Band bottom of a hexagonal array of quantum dots with space group P31c

A particle in the infinite continuum has H = −∇²/(4π²) + V. The cell is spanned by two unit vectors 120° apart and a perpendicular one of length 1. With centres in fractional coordinates, V = −5 in balls of radius 0.07 centred at (0, 1/3, 0.4), (0, 1/3, 0.9), (1/3, 0, 0.4), (1/3, 0, 0.9), (2/3, 2/3, 0.4) and (2/3, 2/3, 0.9); V = −5 in balls of radius 0.1 centred at (1/3, 2/3, 1/4) and (2/3, 1/3, 3/4); and V = 0 elsewhere. Bound its least energy E₀.

Bounds are rounded outwards (lower ones down, upper ones up), and each term in a sum's upper bound is rounded up. Percentage widths come from the printed numbers.

The balls fill f = 6×(4π/3)×0.07³/(√3/2) ≈ 0.009954 and 2×(4π/3)×0.1³/(√3/2) ≈ 0.0096736 of the cell. So ⟨V⟩ ≈ −0.09814, its variance is σ² ≈ 0.48106, and −5 ≤ E₀ ≤ −0.0981. Wave vectors are listed in the reciprocal basis, so exp(2πi G·r) is periodic for integers G = (h, j, l), and |G|² = (4/3)[h² + hj + j² + 0.75l²]. The ground state is periodic, and every wave but the constant has kinetic energy t = |G|² ≥ 1. Temple's bound fails, since 1 − 5 doesn't exceed ⟨V⟩. Capping all those t at 1 lowers H to 1 + V minus the projector on the constant. So E is a lower bound if 1 + V − E is positive, with harmonic mean at least 1. At E = −4.0244 that mean is 1/(0.009954/0.0244 + 0.0096736/0.0244 + 0.9803724/5.0244) ≈ 1.00047.

The Fourier coefficients are V(G) = Σ V f F S, where F = 3(sin x − x cos x)/x³ at x = 2π|G| × radius, and S is the mean of exp(−2πi G·r) over the centres. Let w sum |V(G)|² over a set of equivalent G, so that by Parseval the w total σ². Among the first shells, it vanishes for (0, 0, 1), (2, −1, 1) and (1, 1, 1). Off the constant, H ≥ t − 5, so by the Schur complement any E below −4 with Σ w/(t − 5 − E) ≤ ⟨V⟩ − E is a lower bound. Try E = −4.0001, with F and w calculated from unrounded values:

G | count | t | x | F | S | w | w/(t − 0.9999) ≤
(1, 0, 0) | 6 | 4/3 | 0.51, 0.73 | 0.974, 0.948 | 0, −0.5 | 0.003156 | 0.00947
(1, 0, 1) | 12 | 7/3 | 0.67, 0.96 | 0.956, 0.911 | 0, −0.866 | 0.01747 | 0.01311
(1, 1, 0) | 6 | 4 | 0.88, 1.26 | 0.925, 0.851 | −0.5 − 0.866i, 1 | 0.0115 | 0.00384
(0, 0, 2) | 2 | 4 | 0.88, 1.26 | 0.925, 0.851 | 0.309 + 0.951i, −1 | 0.005282 | 0.00177
(2, 0, 0) | 6 | 16/3 | 1.02, 1.45 | 0.901, 0.805 | 0, −0.5 | 0.00227 | 0.00053
(1, 0, 2) | 12 | 16/3 | 1.02, 1.45 | 0.901, 0.805 | 0, 0.5 | 0.00454 | 0.00105

The remaining 0.43684, or 91% of σ², has t ≥ 19/3 and adds at most 0.08191. The total, 0.11168, is under ⟨V⟩ − E ≥ 3.90196, so E₀ ≥ −4.0001, which beats −4.0244.

Now keep all waves below t = Λ, and write [g] for a function's matrix in them. Schur's bound subtracts ([V²] − [V]²)/(Λ − 5 − E) from [V]. Capping the kinetic energy at Λ replaces [V] by [1/(Λ + V − E)]⁻¹ − Λ + E, since a positive g is at least [1/g]⁻¹. Either way, E is a lower bound if t plus that matrix has no eigenvalue below E.

waves | Λ | Ritz (upper) | Schur | capped | width/(⟨V⟩ − E₀) | time
1 | 1 | −0.09 | −4.12 | −4.03 | 6160% | 4 ms
21 | 4 | −0.10 | −1.77 | −1.43 | 2079% | 7 ms
59 | 19/3 | −0.11 | −0.66 | −0.49 | 594% | 12 ms
145 | 12 | −0.137 | −0.245 | −0.222 | 133% | 69 ms
405 | 25 | −0.155 | −0.181 | −0.178 | 36% | 0.7 s
1057 | 44 | −0.1621 | −0.1700 | −0.1695 | 12% | 17 s

So −0.1695 ≤ E₀ ≤ −0.1621. The table's percentages take ⟨V⟩ − E₀ as 0.06396. From 145 waves on, the width falls about as Λ^−1.9. The Ritz state has kinetic energy 0.12, and 1.5% and 4.0% of its weight in the two sets of balls, which fill 1.0% and 0.97%.

Second-order perturbation theory has Σw/t ≈ 0.00237 + 0.00749 + 0.00288 + 0.00132 + 0.00043 + 0.00085, plus at most 0.06898. Its energy, in [−0.1825, −0.1134], isn't placed on either side of E₀ by these bounds.

At other strengths:

V scaled by | ⟨V⟩ | capped, one wave | E₀ from 405 waves
−1 | 0.0981 | 0.0164 | [0.0687, 0.0738]
0.25 | −0.0245 | −0.3254 | [−0.02754, −0.02688]
1 | −0.0981 | −4.0244 | [−0.178, −0.155]
4 | −0.3926 | −19.0207 | [−8.6, −5.9]